Two qubits, and two modes with transverse and longitudinal coupling

With Pauli matrices X, Y, Z and untruncated oscillators a and b, in units of a's quantum,
H = 0.5(Z₁ + Z₂) + a†a + b†b + 0.6(X₁ + X₂)(a + a†) + 0.6(Z₁ + Z₂)(b + b†).
Bound the ground energy E from below, by sums of squares and by constraints on the ground state's moments.

Bounds are rounded outwards (lower ones down, upper ones up). Gaps and percentages come from the printed numbers, unless stated otherwise.

H is real and commutes with Z₁Z₂(−1)^(a†a) and the relabelling (2 → 1, 1 → 2). A Ritz state with up to 16 quanta gives E ≤ −2.645692, which is S ≈ 1.65 below the uncoupled level at −1.000. Dropping the squares A†A with A = 0.6(X₁ + X₂) + a and A†A with A = 0.6(Z₁ + Z₂) + b leaves −1.44 + 0.5(Z₁ + Z₂) − 0.72(X₁X₂ + Z₁Z₂), so E ≥ −3.3923, a gap of 0.45 S.

Any other squares A†A may be dropped too, if what remains acts on the qubits alone. Letting A combine a, a†, b, b† and qubit operators of the same symmetry gives −2.7967, closing 80% of that gap. Further terms in A, the best pair first, with the runners-up in brackets:
Z₁Z₂a and Z₁Z₂a†: −2.7828, 82% closed (in their place, the pair with X₁X₂a would reach about −2.7830 and that with Y₁Y₂b −2.7865).
(Z₁a + Z₂a) and (Z₁a† + Z₂a†): −2.7705, 83% closed (in their place, the pair with Y₁Y₂b would reach about −2.7752 and that with X₁X₂b −2.7781).
Y₁Y₂b and Y₁Y₂b†: −2.7646, 84% closed (in their place, the pair with X₁X₂b would reach about −2.7670 and that with X₁X₂a −2.7681).
(i(Y₁b + Y₂b)) and (i(Y₁b† + Y₂b†)): −2.6793, 95% closed (in their place, the pair with (X₁Z₂b + Z₁X₂b) would reach about −2.6793 and that with X₁X₂a −2.7624).
(X₁Z₂b + Z₁X₂b) and (X₁Z₂b† + Z₁X₂b†): −2.6621, 98% closed (in their place, the pair with X₁X₂a would reach about −2.6790 and that with (i(X₁Y₂a + Y₁X₂a)) −2.6790).

Pruned and rounded, such a certificate is H = R + Σ Qᵢⱼvᵢ†vⱼ, with Q positive semidefinite and given by its lower triangle:
v = (X₁ + X₂, i(Y₁ + Y₂), i(Y₁Z₂ + Z₁Y₂), a, a†, Z₁a + Z₂a, Z₁a† + Z₂a†, Z₁Z₂a),
Q = [0.337; −0.269, 0.314; 0.016, 0.007, 0.008; 0.385, −0.112, 0.056, 0.842; 0.075, −0.116, −0.007, −0.028, 0.05; −0.05, 0.071, 0.007, 0.003, −0.028, 0.022; −0.042, 0.063, 0.003, 0.014, −0.027, 0.014, 0.016; −0.071, 0.082, 0.006, −0.038, −0.028, 0.024, 0.014, 0.032].
v = (Z₁ + Z₂, b),
Q = [0.361; 0.6, 1].
Expanding reproduces H's terms with oscillators, for example:
X₁a: 0.385 + 0.075 + 0.071 + 0.063 + 0.006 = 0.6
Z₁b: 0.6
a†a: 0.842 + 0.05 + 2·0.022 + 2·0.016 + 0.032 = 1
b†b: 1
iY₁a: 0.05 − 0.042 + 0.112 − 0.116 − 0.007 + 0.003 = 0
X₁Z₂a: −0.05 − 0.042 + 0.082 + 0.007 + 0.003 = 0
iY₁Z₂a: 0.071 − 0.071 + 0.063 − 0.056 − 0.007 = 0
a²: −0.028 + 2·0.014 = 0
Z₁a²: 0.014 − 0.028 + 0.014 = 0
Z₁a†a: 2·0.003 − 2·0.027 + 2·0.024 = 0
What remains is R = −2.122 + 0.002(Z₁ + Z₂) − 0.69(X₁X₂ + Z₁Z₂) − 0.692Y₁Y₂, whose lowest eigenvalue gives E ≥ −2.817. This short version closes 77% of the first gap.

Allowing every A that is linear in the oscillators is the same as minimizing ⟨H⟩ over moments of degree 2 with all ⟨A†A⟩ ≥ 0, and gives −2.64616. An eigenstate also has ⟨[H, O]⟩ = 0, which that optimum violates. Of the most violated cases, these four gain most, with shares from unrounded bounds:
[H, Z₁Z₂b] = −0.6(Z₁ + Z₂) − Z₁Z₂b − 1.2i(Y₁Z₂ab + Y₁Z₂a†b + Z₁Y₂ab + Z₁Y₂a†b) has the mean −0.0030. Imposed alone, it closes under 1% of what is left.
[H, Z₁b] = −0.6 − 0.6Z₁Z₂ − Z₁b − 1.2i(Y₁ab + Y₁a†b) has the mean 0.0017. Imposed alone, it closes under 1% of what is left.
[H, Y₁Y₂b] = −0.6i(X₁Y₂ + Y₁X₂) − i(X₁Y₂b + Y₁X₂b) − Y₁Y₂b + 1.2i(Y₁Z₂ab + Y₁Z₂a†b + Z₁Y₂ab + Z₁Y₂a†b − X₁Y₂b² − X₁Y₂b†b − Y₁X₂b² − Y₁X₂b†b) has the mean 0.0051. Imposed alone, it closes under 1% of what is left.
[H, X₁Z₂a] = −0.6Z₂ − 0.6iX₁Y₂ − X₁Z₂a + iY₁Z₂a − 1.2i(X₁Y₂a² + X₁Y₂a†a − Y₁Z₂ab − Y₁Z₂b†a) has the mean 0.0021. Imposed alone, it closes under 1% of what is left.
A ground state has ⟨O†[H, O]⟩ ≥ 0 as well, since O cannot lower its energy. The cases that limit the fourth moments are
O = a²: ⟨1.2(X₁a†²a + X₂a†²a) + 2a†²a²⟩ ≤ 0.
O = ab: ⟨0.6(Z₁a†b†a + Z₂a†b†a + X₁a†b†b + X₂a†b†b) + 2a†b†ab⟩ ≤ 0.
O = b²: ⟨1.2(Z₁b†²b + Z₂b†²b) + 2b†²b²⟩ ≤ 0.

In the table O runs over the products whose commutator fits the degree, and ⟨Oᵢ†[H, Oⱼ]⟩ is a positive matrix.
constraints | moments | lower bound | gap/S | time
degree 2: squares | 44 | −2.64616 | 2.8e-4 | 20 ms
and [H, O] | 44 | −2.64608 | 2.4e-4 | 20 ms
and O†[H, O] | 44 | −2.64608 | 2.4e-4 | 40 ms
degree 4: squares alone | 189 | −2.64616 | 2.8e-4 | 0.1 s
and O†[H, O] for O = a², ab, b² | 189 | −2.645773 | 4.9e-5 | 0.1 s
and [H, O] | 189 | −2.645739 | 2.8e-5 | 0.1 s
and O†[H, O] | 189 | −2.645733* | 2.5e-5 | 0.4 s
*Proved, but the solver was too inaccurate to tell whether these constraints give more.
Squares of degree 4 alone gain nothing, as their quartic terms cannot cancel. The solver's residuals are bounded with the ground state's ‖aᵏψ‖ ≤ 1.2ᵏ and ‖bᵏψ‖ ≤ 1.2ᵏ, which follow from taking those powers for O. Maximizing ⟨H⟩ under the last row's constraints gives E ≤ −2.645654 with no trial state.

With ⟨H⟩ held below the Ritz bound, the sixth row encloses these moments of the equal mixture of ground states:
moment | first row's optimum (uncertified) | proved
⟨Z₁⟩ | −0.926 | [−0.9270, −0.9265]
⟨X₁a⟩ | −0.240 | [−0.2392, −0.2386]
⟨Z₁b⟩ | −1.054 | [−1.0553, −1.0547]
⟨a²⟩ | 0.288 | [0.2863, 0.2870]
⟨a†a⟩ | 0.141 | [0.1393, 0.1399]
⟨b†b⟩ | 1.245 | [1.2464, 1.2472]